Slowest relaxation of a stirred mixture of 3 species

N particles react by
2A ⇌ A + B, k = 3 forward, 1 back
2A ⇌ B + C, k = 9 forward, 1 back
A + B ⇌ A + C, k = 1 forward, 1 back
2B ⇌ B + C, k = 1 forward, 1 back
at rates k·nn′/N, or k·n(n − 1)/N for like reactants. Bound the master equation's least nonzero decay rate Δ, over all compositions, as N → ∞.

All bounds are rounded outwards (lower ones down, upper ones up). The percentage width comes from the printed bounds.

Write dp/dt = −Hp/N. Detailed balance holds at A:B:C = 1:3:3, so H is similar to a sum of positive terms hᵢⱼ, one for each pair of particles. Two particles: H = [[24,−1,0,0,−1], [−6,2,−1,0,0], [0,−1,1,0,0], [0,0,0,2,−1], [−18,0,0,−2,2]] on AA,AB,AC,BB,BC; and H = 0 on any other pair. So a pair term has norm at most 25.045.

Upper bounds. The fractions obey a′ = −21a² + ab + 2bc, b′ = 12a² − 2ab + ac − b², c′ = 9a² + ab − ac + b² − 2bc. Near an equilibrium, linear observables are eigenfunctions up to an error of order 1/√N, so each nonzero eigenvalue x of the linearized dynamics is at least Δ. Among the species present, its matrix is minus the Jacobian. For absent species it is instead minus the rate matrix of one such particle in that background, which counts as lost when a reaction leaves two of them. For example, by composition A:B:C,
0:0:1 has [[1,0,0], [0,2,0], [0,0,0]], x(x − 1)(x − 2) = 0, so Δ ≤ 1.
1:3:3 has [[39,−7,−6], [−21,8,−1], [−18,−1,7]]/7, x(7x² − 54x + 55) = 0, so Δ ≤ (27 − 2√86)/7 ≤ 1.208.

Lower bounds. H² sums products of pair terms that coincide (≥ 0), share one particle (T) or are disjoint (R ≥ 0). If T + tR ≥ κH for n particles and some fixed t, averaging over the n-subsets of N particles gives T + tR(n − 3)/(N − 3) ≥ κH(N − 2)/(n − 2). For large N the left side is at most H², so Δ ≥ κ/(n − 2). For n = 3, κ is the least generalized eigenvalue away from the zero mode. On the class of connected states on which H acts:
AAA,AAB,AAC,ABB,ABC,ACC,BBB,BBC,BCC: H = [[72,−2,0,0,−1,0,0,0,0], [−18,28,−2,−2,0,0,0,−2,0], [0,−2,26,0,−1,0,0,0,−2], [0,−6,0,6,−2,0,0,0,0], [−54,0,−6,−4,5,−2,0,0,0], [0,0,0,0,−1,2,0,0,0], [0,0,0,0,0,0,6,−2,0], [0,−18,0,0,0,0,−6,6,−2], [0,0,−18,0,0,0,0,−2,4]], T = [[3474,−148,8,6,−51,2,0,4,0], [−1332,250,−102,−16,17,0,6,−16,8], [72,−102,118,8,−5,0,0,6,−8], [162,−48,24,28,−15,4,0,0,0], [−2754,102,−30,−30,58,−8,0,0,0], [54,0,0,4,−4,2,0,0,0], [0,18,0,0,0,0,30,−16,4], [324,−144,54,0,0,0,−48,34,−12], [0,72,−72,0,0,0,12,−12,8]], κ = −0.1376
That proves nothing.

Lower bounds on Δ as n grows. Knabe's version uses only the n-particle gap ε and the pair term's norm, and the other columns are κ/(n − 2):
n | largest matrix | gap ε of H ≥ | Knabe (ε − 25.045)/(n − 2) | t = 0 | t = 1 | t = 100 | seconds
3 | 9 | 1.037 | none | fails (≈ −0.14) | fails (≈ −0.14) | fails (≈ −0.14) | 0.01
4 | 14 | 1.836 | none | fails (≈ −0.045) | 0.0930 | 0.550 | 0.02
5 | 20 | 2.797 | none | 0.0248 | 0.278 | 0.735 | 0.02
7 | 35 | 4.832 | none | 0.126 | 0.441 | 0.926 | 0.02
10 | 65 | 7.605 | none | 0.228 | 0.595 | 0.9902 | 0.04
15 | 135 | 12.91 | none | 0.258 | 0.798 | 0.9978 | 0.1
25 | 350 | 23.26 | none | 0.262 | 0.921 | 0.9989 | 0.8

So 0.9989 ≤ Δ ≤ 1, a width of 0.11% of the upper bound. A worst state (uncertified) at n = 25, t = 100 has mean composition 4:≈0:96%, against 0:0:100% for the best equilibrium above.